Anticommuting sets for a Kitaev–Γ model on a graph of five sites and five bonds

Each site has a spin ½ with Pauli matrices X, Y, Z, and a string is a product of these. Enclose the lowest eigenvalue E₀ of
  (a) H = −3X₁X₂ − 2Y₁Y₃ − 2Z₂Z₃ − 2X₃X₄ − 3Z₄Z₅ − Y₁Z₂ − Z₁Y₂ + X₁Z₃ + Z₁X₃ + X₂Y₃ + Y₂X₃ − Y₃Z₄ − Z₃Y₄ − X₄Y₅ − Y₄X₅
  (b) H = −X₁X₂ − X₁X₃ − Y₂Y₃ + 2Z₃Z₄ − X₄X₅ + 2Y₁Z₂ + 2Z₁Y₂ − Y₁Z₃ − Z₁Y₃ − X₂Z₃ − Z₂X₃ + 2X₃Y₄ + 2Y₃X₄ + 2Y₄Z₅ + 2Z₄Y₅

Bounds are rounded outwards (lower ones down, upper ones up). Percentages come from the rounded numbers as printed.

(a) Giving each term its own lowest eigenvalue, E₀ ≥ −22. These terms anticommute:
  X₁X₂ with Y₁Y₃, Z₂Z₃, Z₁X₃, Y₂X₃
  Y₁Y₃ with Z₂Z₃, X₃X₄, Z₁Y₂, Y₂X₃, Z₃Y₄
  Z₂Z₃ with X₃X₄, Z₁Y₂, Z₁X₃, Y₃Z₄
  X₃X₄ with Z₄Z₅, X₁Z₃, X₂Y₃, Y₄X₅
  Z₄Z₅ with Z₃Y₄
  Y₁Z₂ with X₁Z₃, Z₁X₃, X₂Y₃, Y₂X₃
  Z₁Y₂ with X₁Z₃, X₂Y₃
  X₁Z₃ with X₂Y₃, Y₂X₃, Y₃Z₄
  Z₁X₃ with X₂Y₃, Y₃Z₄, Z₃Y₄
  X₂Y₃ with Z₃Y₄
  Y₂X₃ with Y₃Z₄, Z₃Y₄
  Y₃Z₄ with X₄Y₅, Y₄X₅
  Z₃Y₄ with X₄Y₅
A sum Σ aP of mutually anticommuting strings squares to Σ a², so it is at least −√(Σ a²). Splitting the terms into such groups,
  −3X₁X₂ − 2Z₂Z₃ − 2Y₁Y₃ ≥ −√(9 + 4 + 4) = −√17
  −Y₁Z₂ + Z₁X₃ + X₂Y₃ ≥ −√(1 + 1 + 1) = −√3
  Y₂X₃ + X₁Z₃ − Y₃Z₄ ≥ −√(1 + 1 + 1) = −√3
  −2X₃X₄ − 3Z₄Z₅ ≥ −√(4 + 9) = −√13
  −Z₃Y₄ − X₄Y₅ ≥ −√(1 + 1) = −√2
  −Z₁Y₂ − Y₄X₅ ≥ −2 (term by term)
and E₀ ≥ −2 − √2 − 2√3 − √13 − √17 ≥ −14.6070.

Putting a = ⟨P⟩ gives Σ⟨P⟩² ≤ 1 on any such set. These inequalities can be added with weights, even where the sets overlap. The weighted sets
  2 × {Y₁Z₂, X₁Z₃, Y₂X₃}
  3 × {X₁X₂, Z₂Z₃, Z₁X₃}
  3 × {X₁X₂, Y₁Y₃, Y₂X₃}
  6 × {X₁X₂, Y₁Y₃, Z₂Z₃}
  1 × {Y₁Y₃, Z₂Z₃, Z₁Y₂}
  2 × {Y₁Z₂, Z₁X₃, X₂Y₃}
  3 × {Z₁Y₂, X₁Z₃, X₂Y₃}
  3 × {X₃X₄, Y₄X₅}
  1 × {Y₃Z₄, Y₄X₅}
  6 × {X₃X₄, Z₄Z₅}
  4 × {Z₄Z₅, Z₃Y₄}
  3 × {Y₃Z₄, X₄Y₅}
add up to 12⟨X₁X₂⟩² + 10⟨Y₁Y₃⟩² + 10⟨Z₂Z₃⟩² + 9⟨X₃X₄⟩² + 10⟨Z₄Z₅⟩² + 4⟨Y₁Z₂⟩² + 4⟨Z₁Y₂⟩² + 5⟨X₁Z₃⟩² + 5⟨Z₁X₃⟩² + 5⟨X₂Y₃⟩² + 5⟨Y₂X₃⟩² + 4⟨Y₃Z₄⟩² + 4⟨Z₃Y₄⟩² + 3⟨X₄Y₅⟩² + 4⟨Y₄X₅⟩² ≤ 37. By Cauchy–Schwarz, with each squared coupling divided by its coefficient in that sum,
  ⟨H⟩² ≤ 37·(9/12 + 4/10 + 4/10 + 4/9 + 9/10 + 1/4 + 1/4 + 1/5 + 1/5 + 1/5 + 1/5 + 1/4 + 1/4 + 1/3 + 1/4) = 3515/18,
so E₀ ≥ −13.9742.

For an upper bound, take these blocks side by side (unnormalized, with Z = 1 on ↑):
  (2 + 3i)|↑↑↑⟩ + (−2 + 3i)|↑↑↓⟩ + (−3 − 2i)|↑↓↑⟩ + (−2 + 2i)|↑↓↓⟩ − 7|↓↑↑⟩ − 4|↓↑↓⟩ + 4i|↓↓↑⟩ + 7i|↓↓↓⟩ on sites 1, 2 and 3, with ⟨X₃⟩ = ⟨Z₁Y₂⟩ = 42/59, ⟨Y₃⟩ = 4/177, ⟨Z₃⟩ = 5/177, ⟨X₁X₂⟩ = 124/177, ⟨X₁Z₃⟩ = −88/177, ⟨Y₁Z₂⟩ = 2/3, ⟨Y₁Y₃⟩ = 88/177, ⟨Z₁X₃⟩ = −98/177, ⟨X₂Y₃⟩ = −24/59, ⟨Y₂X₃⟩ = −28/59, ⟨Z₂Z₃⟩ = 61/177
  5|↑↑⟩ + i|↑↓⟩ + |↓↑⟩ + 5i|↓↓⟩ on sites 4 and 5, with ⟨X₄⟩ = 5/13, ⟨Y₄⟩ = ⟨Z₄⟩ = 0, ⟨X₄Y₅⟩ = 1, ⟨Y₄X₅⟩ = ⟨Z₄Z₅⟩ = 12/13
A term's mean is the product of its parts' means in the blocks. This gives ⟨H⟩ = −3·(124/177) − 2·(88/177) − 2·(61/177) − 2·(42/59)·(5/13) − 3·(12/13) − 2/3 − 42/59 − 88/177 − 98/177 − 24/59 − 28/59 − 1 − 12/13 ≤ −12.3359.

Hence −13.9742 ≤ E₀ ≤ −12.3359, a gap of 13% of the trial energy's depth below the spectrum's mean (at 0). Numerically (uncertified) E₀ ≈ −12.9023, so the lower bound has 65% of the slack.

(b) Term by term, E₀ ≥ −22. These terms anticommute:
  X₁X₂ with Y₂Y₃, Y₁Z₃, Z₁Y₃, Z₂X₃
  X₁X₃ with Y₂Y₃, Z₃Z₄, Y₁Z₂, Z₁Y₂, X₂Z₃, Y₃X₄
  Y₂Y₃ with Z₃Z₄, Y₁Z₂, Y₁Z₃, X₃Y₄
  Z₃Z₄ with X₄X₅, Z₁Y₃, Z₂X₃, Y₄Z₅
  X₄X₅ with X₃Y₄
  Y₁Z₂ with Z₁Y₃, X₂Z₃
  Z₁Y₂ with Y₁Z₃, X₂Z₃, Z₂X₃
  Y₁Z₃ with Z₂X₃, X₃Y₄, Y₃X₄
  Z₁Y₃ with X₂Z₃, Z₂X₃, X₃Y₄
  X₂Z₃ with X₃Y₄, Y₃X₄
  Z₂X₃ with Y₃X₄
  X₃Y₄ with Z₄Y₅
  Y₃X₄ with Y₄Z₅, Z₄Y₅
Grouping the terms,
  2Y₁Z₂ − X₁X₃ − Y₂Y₃ ≥ −√(4 + 1 + 1) = −√6
  2Z₁Y₂ − Z₂X₃ − Y₁Z₃ ≥ −√(4 + 1 + 1) = −√6
  −X₂Z₃ − Z₁Y₃ + 2X₃Y₄ ≥ −√(1 + 1 + 4) = −√6
  2Y₃X₄ + 2Z₄Y₅ ≥ −√(4 + 4) = −2√2
  2Z₃Z₄ + 2Y₄Z₅ ≥ −√(4 + 4) = −2√2
  −X₁X₂ − X₄X₅ ≥ −2 (term by term)
and E₀ ≥ −2 − 4√2 − 3√6 ≥ −15.0054.

The weighted sets
  4 × {Z₁Y₂, Y₁Z₃, Z₂X₃}
  2 × {X₁X₃, Z₁Y₂, X₂Z₃}
  2 × {X₁X₂, Z₁Y₃, Z₂X₃}
  4 × {Y₁Z₂, Z₁Y₃, X₂Z₃}
  2 × {X₁X₂, Y₂Y₃, Y₁Z₃}
  3 × {X₁X₃, Y₂Y₃, Y₁Z₂}
  1 × {X₁X₃, Y₂Y₃, Z₃Z₄}
  4 × {Z₃Z₄, X₄X₅}
  6 × {Y₃X₄, Y₄Z₅}
  2 × {Z₃Z₄, Y₄Z₅}
  1 × {Y₃X₄, Z₄Y₅}
  7 × {X₃Y₄, Z₄Y₅}
add up to 4⟨X₁X₂⟩² + 6⟨X₁X₃⟩² + 6⟨Y₂Y₃⟩² + 7⟨Z₃Z₄⟩² + 4⟨X₄X₅⟩² + 7⟨Y₁Z₂⟩² + 6⟨Z₁Y₂⟩² + 6⟨Y₁Z₃⟩² + 6⟨Z₁Y₃⟩² + 6⟨X₂Z₃⟩² + 6⟨Z₂X₃⟩² + 7⟨X₃Y₄⟩² + 7⟨Y₃X₄⟩² + 8⟨Y₄Z₅⟩² + 8⟨Z₄Y₅⟩² ≤ 38. By Cauchy–Schwarz,
  ⟨H⟩² ≤ 38·(1/4 + 1/6 + 1/6 + 4/7 + 1/4 + 4/7 + 4/6 + 1/6 + 1/6 + 1/6 + 1/6 + 4/7 + 4/7 + 4/8 + 4/8) = 4351/21,
so E₀ ≥ −14.3942.

For an upper bound, take these blocks side by side:
  3|↑↑⟩ − 2i|↑↓⟩ − 3i|↓↑⟩ + 2|↓↓⟩ on sites 1 and 2, with ⟨X₁⟩ = ⟨Z₁⟩ = ⟨X₂⟩ = ⟨Y₂⟩ = 0, ⟨Y₁⟩ = −5/13, ⟨Z₂⟩ = 5/13, ⟨X₁X₂⟩ = 12/13, ⟨Y₁Z₂⟩ = −1, ⟨Z₁Y₂⟩ = −12/13
  3|↑↑↑⟩ − 2i|↑↓↑⟩ + 2|↑↓↓⟩ + 5|↓↑↑⟩ − 5i|↓↑↓⟩ − 4i|↓↓↑⟩ + 3|↓↓↓⟩ on sites 3, 4 and 5, with ⟨X₃⟩ = 29/46, ⟨Y₃⟩ = 0, ⟨Z₃⟩ = −29/46, ⟨X₃Y₄⟩ = ⟨Y₃X₄⟩ = ⟨Z₃Z₄⟩ = −6/23, ⟨X₄X₅⟩ = 41/46, ⟨Y₄Z₅⟩ = ⟨Z₄Y₅⟩ = −41/46
This gives ⟨H⟩ = −12/13 + 2·(−6/23) − 41/46 + 2·(−1) + 2·(−12/13) − (−5/13)·(−29/46) − (5/13)·(29/46) + 2·(−6/23) + 2·(−6/23) + 2·(−41/46) + 2·(−41/46) = −6743/598 ≤ −11.2759.

Hence −14.3942 ≤ E₀ ≤ −11.2759, a gap of 28% of the trial energy's depth below the spectrum's mean (at 0). Numerically E₀ ≈ −11.7248, so the lower bound has 86% of the slack.